Temple and Schur bounds for Fe₄ as a sulfide-bridged chain

Sites 1, 4 are Fe³⁺ (s = 5/2); sites 2, 3 are Fe²⁺ (s = 2). H = Σ J Sᵢ·Sⱼ over 3 bonds (model values, cm⁻¹):
J = 230 on 1–2
J = 200 on 3–4
J = 50 on 2–3
Bound E(S), the lowest energy of total spin S, and find the ground state's spin.

Bounds are rounded outwards (lower ones down, upper ones up), and the squared elements w and the terms of Schur's sum are rounded up. Errors and differences come from the printed numbers.

With S(…) summing spins, H is H₀ = 230 S₁·S₂ + 200 S₃·S₄ plus V = 50 S₂·S₃. If S(1,2) and S(3,4) have spins a and b, H₀ has Kambe's levels ε = 115 a(a+1) + 100 b(b+1) − 3171.25. Also 50 S₂·S₃ ≥ −50×2×(2 + 1) = −300.

By Weyl, a sector's nth level is at least its nth ε − 300; ρ is this bound for n = 2. Its first Kambe state has ⟨H⟩ = η ≥ E, where each bond of V adds J × projection factors × the dot product of the groups it joins. V's squared elements w to other states follow from 6j symbols, and only nonzero ones are listed. Temple gives E ≥ η − Σw/(ρ − η) if η < ρ. The Schur complement gives E ≥ L if L < ρ and Σ w/(ε − 300 − L) ≤ η − L.

S = 0, 5 multiplets: (a, b) = (1/2, 1/2) at ε = −3010, (3/2, 3/2) at −2365, (5/2, 5/2) at −1290, (7/2, 7/2) at 215, …
  η = −3010 + 50×(−4/3)×(−4/3)×(−3/4) = −9230/3, between −3076.67 and −3076.66, and ρ = −2665.
  To (3/2, 3/2) at −2365: w = 50²×98/9 < 27223
  Temple: E ≥ −3076.67 − 27223/411.66 ≥ −3142.8.
  Schur: L = −3134.7 works, as 27223/469.7 ≤ 57.96 ≤ 58.03.

S = 1, 13 multiplets: (a, b) = (1/2, 1/2) at ε = −3010, (1/2, 3/2) at −2710, (3/2, 1/2) at −2665, (3/2, 3/2) at −2365, …
  η = −3010 + 50×(−4/3)×(−4/3)×(1/4) = −26890/9, between −2987.78 and −2987.77, and ρ = −3010.
  To (1/2, 3/2) at −2710: w = 50²×224/81 < 6914
  To (3/2, 1/2) at −2665: w = 50²×224/81 < 6914
  To (3/2, 3/2) at −2365: w = 50²×490/81 < 15124
  Temple fails, as η ≥ ρ.
  Schur: L = −3124.5 works, as 6914/114.5 + 6914/159.5 + 15124/459.5 ≤ 60.39 + 43.35 + 32.92 = 136.66 ≤ 136.72.

S = 2, 18 multiplets: (a, b) = (1/2, 3/2) at ε = −2710, (3/2, 1/2) at −2665, (3/2, 3/2) at −2365, (1/2, 5/2) at −2210, …
  η = −2710 + 50×(−4/3)×(2/15)×(3/4) = −8150/3, between −2716.67 and −2716.66, and ρ = −2965.
  To (3/2, 1/2) at −2665: w = 50²×49/9 < 13612
  To (3/2, 3/2) at −2365: w = 50²×28/225 < 311.2
  To (1/2, 5/2) at −2210: w = 50²×64/25 = 6400
  To (3/2, 5/2) at −1865: w = 50²×98/25 = 9800
  Temple fails, as η ≥ ρ.
  Schur: L = −3014.9 works, as 13612/49.9 + 311.2/349.9 + 6400/504.9 + 9800/849.9 ≤ 272.79 + 0.89 + 12.68 + 11.54 = 297.9 ≤ 298.23. Weyl's −3010 is better.

Diagonalization certifies −3113.793 ≤ E(0) ≤ −3113.792. Errors from that upper end, relative to η − E ≈ −3076.66 + 3113.792 = 37.132, with Schur and Ritz keeping the lowest Kambe states exactly:
  Weyl: ≥ −3310 (528%)
  Temple: ≥ −3142.8 (78%)
  1 state: ≥ −3134.7 (56%), ≤ −3076.66 (100%)
  2 states: ≥ −3113.888 (0.26%), ≤ −3113.21 (1.6%)
  3 states: ≥ −3113.793 (<0.01%), ≤ −3113.791 (<0.01%)
Second-order perturbation theory, −3076.66 − 27223/645 ≈ −3118.9, is too low by 14% of η − E.

For other spins Weyl gives E(3) ≥ −2665 from (3/2, 3/2), E(4) ≥ −2165 from (3/2, 5/2), E(5) ≥ −1590 from (5/2, 5/2), and no less for the rest. That leaves S = 0 and 1 open. With every sector diagonalized, E(0) ≤ −3113.792 and any other spin has E ≥ −3055.53, so 0 is lowest, by at least 58.262 cm⁻¹.